The band edge of a layered potential

(a) A particle on the line has H = −d²/dx² + V (ħ²/2m = 1). V is periodic, and each period has layers of widths w = (1/2, 1/2, 1) and heights h = (0, 2, 3). Enclose the bottom E₀ of the spectrum.
(b) As in (a), with h = (0, 16, 3).

Bounds are rounded outwards (lower ones down, upper ones up), the free gap is rounded down, and the rank-one test's sum is rounded up. Percentages come from the rounded numbers as printed.

(a) The bottom belongs to a periodic function, and H ≥ V + W′ − W² for any W. The mean of V is μ = (1 + 3)/2 = 2, an upper bound. With W′ = μ − V, W passes the interfaces at 0, 1, 1, 0 plus a constant, so centring it gives E₀ ≥ 2 − (1/2)² = 7/4 = 1.75.

On one period −d²/dx² ≥ Δ(1 − |1⟩⟨1|), with Δ ≤ 4π²/(Σw)², the free gap, and |1⟩ the normalized constant. By Cauchy–Schwarz, H ≥ E if E < Δ and Σw/(h + Δ − E) ≤ Σw/Δ. Here π² > 19/2 = Δ, and E = 29/16 passes the rank-one test: 8/123 + 8/155 + 16/171 ≤ 0.21023 ≤ 4/19. So E₀ ≥ 29/16 = 1.8125.

For an upper bound let g be periodic with mean zero and g″ = V − μ, so that ∫Vg = −∫g′². At depth t in each layer, the first-order correction is
  g = 1/16 + 5t/8 − t²: ∫g′² = 19/384, ∫g² = 73/7680
  g = 1/8 − 3t/8: ∫g′² = 9/128, ∫g² = 1/512
  g = −1/16 − 3t/8 + t²/2: ∫g′² = 19/192, ∫g² = 37/3840
In all ∫g′² = 7/32, ∫g² = 27/1280 and ∫(V − μ)g² = −3/320. So 1 + g gives E₀ ≤ 2 + (−7/32 − 3/320)/(2 + 27/1280) = 4882/2587 < 1.88713.

So 1.81250 ≤ E₀ ≤ 1.88713, a gap of 66% of the depth below V's mean (0.113). Numerically (uncertified) E₀ ≈ 1.886792. On the same scale the lower bounds 1.75000 and 1.81250 miss it by 121% and 66%, and the upper bounds 2.00000 and 1.88713 by 100% and 0.30%.

(b) The mean of V is μ = (8 + 3)/2 = 11/2, an upper bound. With W′ = μ − V, W passes the interfaces at 0, 11/4, −5/2, 0 plus a constant, so centring it gives E₀ ≥ 11/2 − (21/8)² = −89/64 > −1.391, no better than min V.

Here π² > 19/2 = Δ, and E = 16/5 passes the rank-one test: 5/63 + 5/223 + 10/93 ≤ 0.2094 ≤ 4/19. So E₀ ≥ 16/5 = 3.2.

At depth t in each layer, the first-order correction is
  g = 1/2 − t/4 − 11t²/4: ∫g′² = 157/96, ∫g² = 97/1920
  g = −5/16 − 3t + 21t²/4: ∫g′² = 39/32, ∫g² = 129/640
  g = −1/2 + 9t/4 − 5t²/4: ∫g′² = 73/48, ∫g² = 13/96
In all ∫g′² = 35/8, ∫g² = 31/80 and ∫(V − μ)g² = 3/2. So 1 + (2/3)g gives E₀ ≤ 11/2 + (−35/9 + 2/3)/(2 + 31/180) = 3141/782 < 4.017.

So 3.200 ≤ E₀ ≤ 4.017, a gap of 54% of the depth below V's mean (1.51). Numerically (uncertified) E₀ ≈ 3.9892. On the same scale the lower bounds −1.391 and 3.200 miss it by 356% and 52%, and the upper bounds 5.500 and 4.017 by 100% and 1.8%.